Magnetization steps of spins 1/2 on a Möbius ladder with 5 rungs

All 10 sites have spin s = 1/2. H = Σ J Sᵢ·Sⱼ over 15 bonds:
J = 3 on 1–2, 1–10, 2–3, 3–4, 4–5, 5–6, 6–7, 7–8, 8–9, 9–10
J = 1 on 1–6, 2–7, 3–8, 4–9, 5–10
Bound the lowest energy E(S) of each total spin. With M the total Sᶻ, which M are provably the ground state's in H − hM?

Bounds on E(S) are rounded outwards (lower ones down, upper ones up). Gaps, steps and percentages come from the printed numbers.

The polarized state has E(5) = 10×0.75 + 5×0.25 = 8.75. A magnon Σ uᵢS⁻ᵢ lowers this by ε if εuᵢ = Σⱼ J sⱼ(uᵢ − uⱼ). Here Σⱼ J sⱼ is 3.5 on every site, which leads to ε(ε − 7)(ε² − (13/2)ε + 31/4)²(ε² − (15/2)ε + 45/4)² = 0. The largest ε is 7. Magnons are bosons whose hard cores and SᶻSᶻ repulsion (J > 0) only raise the energy, so E(5 − k) ≥ 8.75 − 7k, and ε is the saturation field. A mode with this ε has u = 1 on {1,3,5,7,9} and −1 on {2,4,6,8,10}.

For S = 2, split H − 6M into solvable pieces, whose minima add up to a lower bound. S(A) sums the spins on the sites A, and a ⊗ b → c gives the sizes of two spins and of their sum. M′ is a piece's own M:
  2.5 S₁·S₂ − 2.5M′ is least at 1/2 ⊗ 1/2 → 0: 2.5×(−0.75) − 2.5×0 = −1.875; likewise S₁·S₁₀, S₂·S₃, S₃·S₄, S₄·S₅, S₅·S₆, S₆·S₇, S₇·S₈, S₈·S₉ and S₉·S₁₀
  0.5 S(1,5)·S(6,10) − 0.5M′ is least at 1 ⊗ 1 → 0: 0.5×(−2) − 0.5×0 = −1; likewise S(1,7)·S(2,6), S(2,8)·S(3,7), S(3,9)·S(4,8) and S(4,10)·S(5,9)
Bonds in several pieces get their full J: 2.5 + 0.5 = 3 on 1–2; 2×0.5 = 1 on 1–6 (and bonds equivalent by symmetry). The pieces' fields total 2×2.5 + 2×0.5 = 6 on every site. The sum is −10×1.875 − 5×1 = −23.75, so at M = S, E(S) ≥ −23.75 + 6S.

A moment bound minimizes ⟨H⟩ requiring only ⟨O†O⟩ ≥ 0 for spin polynomials O of a given degree (at degree 3, scalars and vectors on connected sites), and that S² acts as S(S+1) in the moments used. From degree 2 it also uses two facts about a sector's lowest state: ⟨[H, Sᵢ·Sⱼ×Sₖ]⟩ = 0, and ⟨[O, [H, O]]⟩ ≥ 0 for O = Σ c Sᵢ·Sⱼ. At S = 2 the sizes are 5 (<0.1 s), 51 (<0.1 s) and 174 (0.2 s) moments. Certified bounds on E(S), with the pieces retuned for each S:
S | multiplets | magnons ≥ | pieces ≥ | degree 1 ≥ | degree 2 ≥ | degree 3 ≥ | trial ≤
4 | 9 | 1.750 | 1.750 | −12.251 | 1.749 | 1.749 | 1.750
3 | 35 | −5.250 | −5.250 | −17.851 | −4.635 | −4.416 | −4.389
2 | 75 | −12.250 | −11.750 | −22.051 | −9.754 | −9.576 | −9.524
1 | 90 | −19.250 | −16.250 | −24.851 | −13.041 | −12.928 | −12.886
0 | 42 | −26.250 | −16.250 | −26.251 | −14.479 | −14.447 | −14.446

Relative to the spectrum's width, about 8.75 + 14.446 = 23.196, the worst gaps to the trial energies are 51% for magnons (at S = 0), 15% for pieces (at S = 1), 60% for degree 1 (at S = 4), 1.1% for degree 2 (at S = 3) and 0.22% for degree 3 (at S = 2).

M = S is lowest wherever its trial energy − hS is below the lower bound − hS′ of every other spin S′. That proves these steps below saturation:
  M = 0 between h = 0 and −12.928 + 14.446 = 1.518
  M = 1 between h = −12.886 + 14.447 = 1.561 and −9.576 + 12.886 = 3.31
  M = 2 between h = −9.524 + 12.928 = 3.404 and −4.416 + 9.524 = 5.108
  M = 3 between h = −4.389 + 9.576 = 5.187 and 1.75 + 4.389 = 6.139
  M = 4 between h = 1.75 + 4.416 = 6.166 and 8.75 − 1.75 = 7
The widest of these, at 1/5 of the full M, spans 25% of the saturation field. The graph is bipartite, so Lieb–Mattis gives S = 0 at h = 0 without any numerics.